Conditions for an energy difference from 2-RDM bounds: 6 electrons in 6 orbitals of the singlet C#C[SiH]

The singlet C₂H₂Si (SMILES C#C[SiH], with its heavy atoms numbered from the left). Bond lengths in Å: C1–C2 1.21; C2–Si 1.85. We keep 6 electrons in 6 atom-centred combinations of RHF/def2-SVP orbitals, and freeze the other 22. They are 1 = sp(C2→Si), 2 = sp(Si→C2), 3 = p(C1), 4 = p(C2), 5 = sp(Si), 6 = p(Si).

H = Σ h_pq E_pq + ½ Σ (pq|rs)(E_pq E_rs − δ_qr E_ps), where E_pq = a_p†a_q + b_p†b_q, and a and b annihilate up and down electrons. Our bounds are for this finite model, defined by these rounded integrals, with h_pq = h_qp, (pq|rs) = (qp|rs) = (rs|pq) and all others zero. Repulsion integrals under 2 were replaced by their mean field. All energies are in millihartree.
h11 = −2476, h22 = −1796, h33 = −1515, h44 = −2120, h55 = −1794, h66 = −1640, h12 = −363, h15 = 4, h25 = −205, h34 = −150, h36 = 16, h46 = −75
(11|11) = 779, (11|22) = 386, (11|33) = 302, (11|44) = 601, (11|55) = 261, (11|66) = 284, (22|22) = 431, (22|33) = 188, (22|44) = 307, (22|55) = 360, (22|66) = 357, (33|33) = 627, (33|44) = 355, (33|55) = 150, (33|66) = 160, (44|44) = 631, (44|55) = 219, (44|66) = 244, (55|55) = 444, (55|66) = 362, (66|66) = 380
(12|12) = 17, (13|13) = 4, (14|14) = 73, (15|15) = 7, (16|16) = 2, (24|24) = 5, (25|25) = 47, (26|26) = 34, (34|34) = 7, (46|46) = 3, (56|56) = 67
(11|12) = 22, (11|15) = −33, (11|25) = 47, (11|34) = −24, (22|12) = 24, (22|25) = 38, (22|34) = −6, (22|46) = 5, (33|12) = 9, (33|15) = −13, (33|25) = 19, (33|34) = −11, (33|46) = −2, (44|12) = 10, (44|15) = −28, (44|25) = 38, (44|34) = −12, (44|46) = −7, (55|12) = −10, (55|15) = 10, (55|25) = −2, (55|34) = −2, (55|46) = −6, (66|12) = 4, (66|15) = 2, (66|25) = 18, (66|34) = −3, (66|46) = −2
(12|15) = −3, (12|25) = 13, (12|46) = 5, (13|14) = −11, (13|26) = −2, (13|56) = −2, (14|16) = 2, (14|24) = 5, (14|26) = 15, (14|45) = −5, (14|56) = 9, (15|25) = −12, (16|24) = 2, (24|26) = 8, (24|56) = 8, (25|46) = 5, (26|56) = 22, (45|56) = −5

Let Δ be the energy of the lowest doublet with 5 electrons less that of the lowest singlet with 6, which is an ionization energy within these orbitals. The difference of two lower bounds only estimates Δ. A rigorous window takes each lower bound against the other state's upper bound, so its width is the sum of the two gaps. Which conditions narrow it? The variational 2-RDM (two-electron reduced density matrix) lower bound, or bootstrap, is a semidefinite program. Its unknowns are the one- and two-body moments (expectation values), and it minimizes ⟨H⟩ under conditions that the true state meets. The moments that it finds, the minimizer, need not be those of any state. They can be taken real, and averaged over spin rotations and the changes of orbitals' signs that leave H unchanged. For an open shell, averaging over rotations makes the program smaller but the bound weaker. We start with the sum rules ⟨N⟩ = 6, ⟨E_pq N⟩ = 6⟨E_pq⟩ and ⟨S²⟩ = 0 for the singlet, or ⟨N⟩ = 5, ⟨E_pq N⟩ = 5⟨E_pq⟩ and ⟨S²⟩ = ¾ for the doublet, and with ⟨O†O⟩ ≥ 0 for every O that removes two electrons (the P condition), adds two (Q) or moves one (G). At each step we try further conditions, going on to larger ones, up to a limit, if none gains much. We shortlist them by their results, and from that list keep for both states the cheapest that narrows the window at least two thirds as much as the best. Where a cost differs between the states we give the larger.

For orbital 1, say, α1 = a1†a1, β1 = b1†b1, α1′ = 1 − α1, n1 = E11, q1 = n1 − 1, S1 is its spin, and s1 projects on single occupation. Numbers are computed in floating point unless they are called proved. Proved bounds are rounded outwards. Unproved energies and gains can be off by 1 in their last digit, as we round them so that they add up. Working uses the printed numbers, an expectation value given without working uses the unrounded moments, and a 0 may be a small number rounded.

The upper bounds come from trial states. Their main configurations are given as the number of electrons in each orbital, with their weights rounded down.
With 6 electrons, the lowest singlet eigenvector is at −7926.807, with 111120 29.4%, 201120 24.5%, 110220 10.3%, 200220 7.0%, 202020 5.6%, 112020 5.2%.
With 5 electrons, the lowest doublet eigenvector is at −7554.110, with 111110 22.1%, 201110 14.7%, 110210 11.8%, 200210 6.4%, 201011 5.3%, 110111 5.0%.
They put Δ at 372.697.

Step 1. P, Q and G leave gaps of 9.192 and 11.300. So the difference of the two lower bounds has an error of −2.108, and the window on Δ has width 20.492.

We look at the singlet. We show a few of the moments, rounded, in units of 10⁻⁴. We mostly pick ones that differ a lot from the trial state's, or that a test below depends on.
moment | meaning | trial state | minimizer
n6 | electrons in p(Si) | 1245 | 1530
q3 | excess electrons in p(C1) | −1104 | −1168
q4 | excess electrons in p(C2) | 314 | 213
S1·S4 | spin correlation of sp(C2→Si) and p(C2) | 137 | 271
S2·S4 | spin correlation of sp(Si→C2) and p(C2) | −146 | −271
E64 | an electron from p(C2) to p(Si) | 2792 | 3035
E25² | a pair from sp(Si) to sp(Si→C2) | −460 | −861
Against the trial state, the minimizer changes the terms of H that move no electrons by −9.85. Among the others, it saves most on moving an electron from p(C2) to p(Si) (−4.45), then a pair from sp(Si) to sp(Si→C2) (−1.88), then an electron from sp(Si) to sp(Si→C2) (−1.35).

To find the numbered tests, we scan thousands of simple inequalities at the minimizer, and pick a few that it breaks, favouring short ones with a large estimated gain. For contrast, we sometimes add one that it meets.

(1) X = −q3 − q4, or 2 less the electrons in p(C1) and p(C2), takes integer values, so X² ≥ X.
⟨X⟩ = ⟨−q3 − q4⟩ = −(−1168) − 213 = 955
⟨X²⟩ = ⟨2 − s3 − s4 + 2 q3q4⟩ = 20000 − 6560 − 6334 + 2(−3104) = 898
⟨½X(X − 1)⟩ = ½(898) − ½(955) = −28.5, which is impossible. The trial state gives 18.

We look at the doublet.
moment | meaning | trial state | minimizer
q4 | excess electrons in p(C2) | 835 | 404
q5 | excess electrons in sp(Si) | 1057 | 1511
S1·S4 | spin correlation of sp(C2→Si) and p(C2) | 165 | 364
E65² | a pair from sp(Si) to p(Si) | −294 | −960
E43n4 | an electron from p(C1) to p(C2), times electrons in p(C2) | 4817 | 4429
Against the trial state, the minimizer changes the terms of H that move no electrons by −24.89. Among the others, it saves most on moving a pair from sp(Si) to p(Si) (−4.46), then an electron from sp(Si→C2) to sp(Si) (−2.06), then two electrons from sp(Si→C2) and sp(Si) to p(Si) (−1.38).

(2) X = α1 + α2 + α5 + β5 + β6 − 2 takes integer values, so X(X − 1) ≥ 0.
⟨½X(X − 1)⟩ = ⟨3 − 2 α1 − 2 α2 − 2 α5 − 2 β5 − 2 β6 + α1α2 + α1α5 + α1β5 + α1β6 + α2α5 + α2β5 + α2β6 + α5β5 + α5β6 + β5β6⟩ = 30000 − 2(6194) − 2(3230) − 2(5755) − 2(5755) − 2(1175) + 2 + 3469 + 3454 + 861 + 1690 + 1754 + 258 + 1564 + 420 + 673 = −73, which is impossible. The trial state gives 50. Mixing in 73/123 ≈ 59% of the trial state would repair it, so alone it can close at most that much of the gap.

Erdahl's T1 condition is ⟨O†O + OO†⟩ ≥ 0 for any sum O of products of three annihilators. The three-body terms cancel.
(3) This tests the amplitude for moving an electron from p(C1) to p(C2) with the T1 operators u = a3a4b4, v = a3b3a4 and w = a4b4a6, writing (u,v) for ⟨u†v + vu†⟩.
(u,u) = ⟨α3α4β4 + α3′α4′β4′⟩ = ⟨1 − α3 − α4 − β4 + α3α4 + α3β4 + α4β4⟩ = 613
(v,v) = ⟨α3β3α4 + α3′β3′α4′⟩ = ⟨1 − α3 − β3 − α4 + α3β3 + α3α4 + β3α4⟩ = 646
(w,w) = ⟨α4β4α6 + α4′β4′α6′⟩ = ⟨1 − α4 − β4 − α6 + α4β4 + α4α6 + β4α6⟩ = 1266
(u,v) = ⟨b4†b3 − b4†b3α3 − b4†b3α4⟩ = 695
(u,w) = ⟨−a6†a3 + a6†a3α4 + a6†a3β4⟩ = −620
(v,w) = ⟨−a6†b4†b3a3⟩ = −514
For O = 6u − 5v + w, (O,O) = 36(613) + 25(646) + 1266 − 60(695) + 12(−620) − 10(−514) = −4516, which is impossible. The trial state gives 1051.

T2 is like T1, but for products of a creator followed by two annihilators. T2′ extends T2 by letting each of its two squares add its own single annihilators, on any of the same orbitals, to O. Braces limit O to some orbitals. Three sets in braces give the orbitals for each of O's three factors. Doublet or quartet limits O to that spin. We can ask that a few orbitals have a positive reduced density matrix, with only the electron numbers and spins that the other orbitals can complete. Its higher moments are new unknowns, shared with any other condition on those orbitals.
A condition's cost is its number of Lagrange multipliers: one for an equation or inequality, and r(r + 1)/2 for each spin block with r rows, which makes 2034 for P, Q and G. Its gain is the rise in the bound when we add it and solve again.
To search for good orbitals for a type of condition, we estimate the gains of many choices for one state, solve with up to three of the most promising, and list the best for that state. Other candidates may just take the orbitals of a numbered test. In all we solve with 17 conditions, and list 10.
condition | cost | singlet's gain | doublet's gain | error | width
(2) alone | 1 | 0.000 | 0.512 | −1.596 | 19.980
density matrix of {3,4} | 15 | 0.610 | 0.609 | −2.109 | 19.273
(1) for every choice of orbitals | 15 | 0.213 | 0.532 | −1.789 | 19.747
T1 on {4}{3,4}{3,6} | 16 | 0.843 | 1.390 | −1.561 | 18.259
quartet T2 on {1,2,5} | 45 | 0.482 | 0.581 | −2.009 | 19.429
density matrix of {3,4,6} | 105 | 1.301 | 1.773 | −1.636 | 17.418
quartet T1 | 210 | 1.867 | 0.784 | −3.191 | 17.841
T2′ on {1,2,5}†{5}{1,2,5} | 252 | 0.139 | 0.654 | −1.593 | 19.699
quartet T2 on {1,2,4,5} | 300 | 0.933 | 1.109 | −1.932 | 18.450
doublet T1 on {3,4,5}{3,4,5}{1,4,5,6} | 351 | 1.362 | 2.700 | −0.770 | 16.430
We keep the density matrix of {3,4,6}, and the gaps become 7.891 and 9.527.

Step 2. The doublet has the larger gap.
moment | meaning | trial state | minimizer
q4 | excess electrons in p(C2) | 835 | 521
S1·S4 | spin correlation of sp(C2→Si) and p(C2) | 165 | 310
E65² | a pair from sp(Si) to p(Si) | −294 | −779
E21n2 | an electron from sp(C2→Si) to sp(Si→C2), times electrons in sp(Si→C2) | 2833 | 2658
E21q5 | an electron from sp(C2→Si) to sp(Si→C2), times excess electrons in sp(Si) | 435 | 908

The negative eigenvalues of the whole T1 matrix, over spin orbitals, add up to −2248 in those units, with most weight on products of the orbitals 134 (9%), 345 (7%), 556 (7%) and 255 (5%). Those of T2 add up to −8326, led by 6†56 (3%), 6†12 (3%), 1†16 (3%) and 1†12 (2%).

(4) This tests the amplitude for moving an electron from sp(C2→Si) to sp(Si→C2) with the T1 operators u = a2a5b5, v = a1a5b5 and w = a2a6b6.
(u,u) = ⟨α2α5β5 + α2′α5′β5′⟩ = ⟨1 − α2 − α5 − β5 + α2α5 + α2β5 + α5β5⟩ = 215
(v,v) = ⟨α1α5β5 + α1′α5′β5′⟩ = ⟨1 − α1 − α5 − β5 + α1α5 + α1β5 + α5β5⟩ = 700
(w,w) = ⟨α2α6β6 + α2′α6′β6′⟩ = ⟨1 − α2 − α6 − β6 + α2α6 + α2β6 + α6β6⟩ = 5125
(u,v) = ⟨−a2†a1 + a2†a1α5 + a2†a1β5⟩ = 454
(u,w) = ⟨a6†b6†b5a5⟩ = −389
(v,w) = 0
For O = 11u − 6v + w, (O,O) = 121(215) + 36(700) + 5125 − 132(454) + 22(−389) − 12(0) = −12146, which is impossible. The trial state gives 6700. So alone it can close at most 12146/18846 ≈ 64% of the gap.

(5) The spin of sp(Si) can couple to p(Si) only while that holds one electron, and S5·S6 is −¾ in a singlet and ¼ in a triplet. So S5·S6 ≤ ¼ s6.
⟨¼ s6 − S5·S6⟩ = ¼(2106) − 385 = 141.5, so it holds. The trial state gives 250.

(6) This tests the amplitude for moving an electron from sp(C2→Si) to sp(Si→C2) with the T2 operators u = b2†a1a2, v = b1†a1a2 and w = b4†a2a4.
(u,u) = ⟨α1α2β2′ + α1′α2′β2⟩ = ⟨β2 + α1α2 − α1β2 − α2β2⟩ = 3240 + 3 − 2336 − 810 = 97
(v,v) = ⟨α1β1′α2 + α1′β1α2′⟩ = ⟨β1 − α1β1 + α1α2 − β1α2⟩ = 6173 − 3393 + 3 − 2336 = 447
(w,w) = ⟨α2α4β4′ + α2′α4′β4⟩ = ⟨β4 + α2α4 − α2β4 − α4β4⟩ = 5260 + 1754 − 1883 − 2336 = 2795
(u,v) = ⟨b2†b1 − b2†b1α1 − b2†b1α2⟩ = 4337 − 2781 − 1329 = 227
(u,w) = ⟨a4†b2†b4a1⟩ = 25
(v,w) = ⟨a1†b4†b1a4⟩ = −207
For O = 17u − 9v − w, (O,O) = 289(97) + 81(447) + 2795 − 306(227) − 34(25) + 18(−207) = −7003, which is impossible. The trial state gives 5359. So alone it can close at most 7003/12362 ≈ 57% of the gap.

We solve with 15 conditions, and list 9.
condition | cost | singlet's gain | doublet's gain | error | width
(6) alone | 1 | 0.207 | 0.091 | −1.752 | 17.120
(4) alone | 1 | 0.000 | 0.496 | −1.140 | 16.922
density matrix of {5,6} | 15 | 0.000 | 0.401 | −1.235 | 17.017
T1 on {1,2}{5,6}{5,6} | 39 | 0.751 | 0.521 | −1.866 | 16.146
quartet T1 on {1,2,3,4,6} | 55 | 1.476 | 0.340 | −2.772 | 15.602
density matrix of {1,2,4} | 105 | 1.405 | 0.292 | −2.749 | 15.721
T2′ on {1,5}†{1}{2,5} | 115 | 0.732 | 0.000 | −2.368 | 16.686
T2′ on {1,2,5}†{5}{2,5} | 126 | 0.000 | 0.286 | −1.350 | 17.132
doublet T1 on {4,6}{1,2,5}{2,3,5} | 406 | 1.989 | 2.162 | −1.463 | 13.267
We keep doublet T1 on {4,6}{1,2,5}{2,3,5}, and the gaps become 5.902 and 7.365.

Step 3. The doublet has the larger gap.
moment | meaning | trial state | minimizer
q2 | excess electrons in sp(Si→C2) | −3373 | −3467
q4 | excess electrons in p(C2) | 835 | 624
q1n6 | excess electrons in sp(C2→Si) times electrons in p(Si) | 923 | 1023
S1·S4 | spin correlation of sp(C2→Si) and p(C2) | 165 | 282
E52 | an electron from sp(Si→C2) to sp(Si) | 1746 | 1840

(7) This tests the amplitude for moving an electron from p(C2) to p(Si) with the T2 operators u = b6†a1a2, v = b4†a1a2 and w = b5†a2a6.
(u,u) = ⟨α1α2β6′ + α1′α2′β6⟩ = ⟨β6 + α1α2 − α1β6 − α2β6⟩ = 1229 + 5 − 902 − 289 = 43
(v,v) = ⟨α1α2β4′ + α1′α2′β4⟩ = ⟨β4 + α1α2 − α1β4 − α2β4⟩ = 5312 + 5 − 3001 − 1919 = 397
(w,w) = ⟨α2β5′α6 + α2′β5α6′⟩ = ⟨β5 − α2β5 + α2α6 − β5α6⟩ = 5597 − 1712 + 344 − 493 = 3736
(u,v) = ⟨b6†b4 − b6†b4α1 − b6†b4α2⟩ = 2276 − 1493 − 665 = 118
(u,w) = ⟨a6†b6†b5a1⟩ = −268
(v,w) = ⟨a6†b4†b5a1⟩ = 112
For O = 13u − 4v + w, (O,O) = 169(43) + 16(397) + 3736 − 104(118) + 26(−268) − 8(112) = −2781, which is impossible. The trial state gives 2994.

We solve with 21 conditions, and list 10.
condition | cost | singlet's gain | doublet's gain | error | width
(7) with any coefficients | 6 | 0.000 | 0.089 | −1.374 | 13.178
quartet T1 on {1,2,3,4,6} | 55 | 0.676 | 0.065 | −2.074 | 12.526
T2′ on {1,2,5}†{1}{2} | 84 | 0.000 | 0.020 | −1.443 | 13.247
T2 on {4,5,6}†{2}{1,6} | 99 | 0.034 | 0.089 | −1.408 | 13.144
quartet T1 | 210 | 1.257 | 0.282 | −2.438 | 11.728
quartet T2 on {1,2,4,5} | 300 | 0.469 | 0.495 | −1.437 | 12.303
density matrices of {1,2,4}, {1,2,5} and {1,3,4} | 315 | 2.050 | 1.766 | −1.747 | 9.451
density matrix of {1,2,5,6} | 860 | 2.314 | 2.358 | −1.419 | 8.595
T1 on {1,2,4,5,6} | 875 | 2.359 | 1.122 | −2.700 | 9.786
T2 on {1,2,3,4,6}†{2,5}{1,2,5} | 940 | 0.765 | 0.524 | −1.704 | 11.978
We keep the density matrices of {1,2,4}, {1,2,5} and {1,3,4}, and the gaps become 3.852 and 5.599. The window is narrower, but the two errors cancel less well than before.

Step 4. The doublet has the larger gap.
moment | meaning | trial state | minimizer
S1·S4 | spin correlation of sp(C2→Si) and p(C2) | 165 | 235
S1·S5 | spin correlation of sp(C2→Si) and sp(Si) | 41 | 134
S2·S5 | spin correlation of sp(Si→C2) and sp(Si) | −43 | −152
E52 | an electron from sp(Si→C2) to sp(Si) | 1746 | 1887
E65² | a pair from sp(Si) to p(Si) | −294 | −530

We solve with 18 conditions, and list 8.
condition | cost | singlet's gain | doublet's gain | error | width
quartet T1 | 210 | 0.912 | 0.091 | −2.568 | 8.448
quartet T2 on {1,2,4,5} | 300 | 0.003 | 0.074 | −1.676 | 9.374
T2 on {3,4,6}†{1,2}{3,4,6} | 837 | 0.379 | 0.213 | −1.913 | 8.859
density matrix of {1,2,5,6} | 860 | 1.187 | 1.216 | −1.718 | 7.048
T1 on {1,2,3,4,6} | 875 | 1.170 | 0.548 | −2.369 | 7.733
doublet T1 on {1,2}{1,2,4,6}{2,3,4,5,6} | 903 | 0.807 | 0.790 | −1.764 | 7.854
T2′ on {3,4,6}†{4,5,6}{3,4,5,6} | 1602 | 0.020 | 0.200 | −1.567 | 9.231
doublet T1 | 2485 | 2.690 | 2.118 | −2.319 | 4.643
We keep doublet T1, and the gaps become 1.162 and 3.481. The window is narrower, but the two errors cancel less well than before.

Step 5. The doublet has the larger gap.
moment | meaning | trial state | minimizer
q4 | excess electrons in p(C2) | 835 | 716
S1·S5 | spin correlation of sp(C2→Si) and sp(Si) | 41 | 81
S2·S5 | spin correlation of sp(Si→C2) and sp(Si) | −43 | −103
E52 | an electron from sp(Si→C2) to sp(Si) | 1746 | 1832
E65² | a pair from sp(Si) to p(Si) | −294 | −492

We solve with 8 conditions, and list 6.
condition | cost | singlet's gain | doublet's gain | error | width
quartet T1 | 210 | 0.033 | 0.017 | −2.335 | 4.593
quartet T2 on {1,3,4,6} | 300 | 0.000 | 0.004 | −2.315 | 4.639
density matrices of {1,2,5,6} and {1,3,4,6} | 1720 | 0.257 | 1.055 | −1.521 | 3.331
T2 on {1,2,3,4}†{3,4}{1,2,3,4,6} | 2486 | 0.007 | 0.035 | −2.291 | 4.601
all of T1 | 2695 | 0.033 | 0.017 | −2.335 | 4.593
quartet T2 | 4095 | 0.193 | 0.697 | −1.815 | 3.753
We keep the density matrices of {1,2,5,6} and {1,3,4,6}, and the gaps become 0.905 and 2.426.

In one more step we find no promising test that differs much from the earlier ones. We solve with 9 conditions, but the one that we would keep narrows the window by only 12%. We stop without it.

For comparison, P, Q and G would leave 1.236 and 3.967 with all of T1 at a cost of 2695, or 0.132 and 1.048 with all of T2′ at a cost of 30201.

For the member of the multiplet with Sz = S, which S₊ annihilates, instead of the average over rotations, P, Q and G alone would cost 5772 and leave an energy gap of 6.032 for the doublet.

For the conditions that we kept, the Lagrange multipliers write H as a constant plus terms with nonnegative expectation values (a sum-of-squares certificate, too long to print). Rounding them and the trial states, checking in exact arithmetic and rounding the result outwards proves −7927.713 ≤ E(singlet) ≤ −7926.806 and −7556.537 ≤ E(doublet) ≤ −7554.110.
So 370.269 ≤ Δ ≤ 373.603.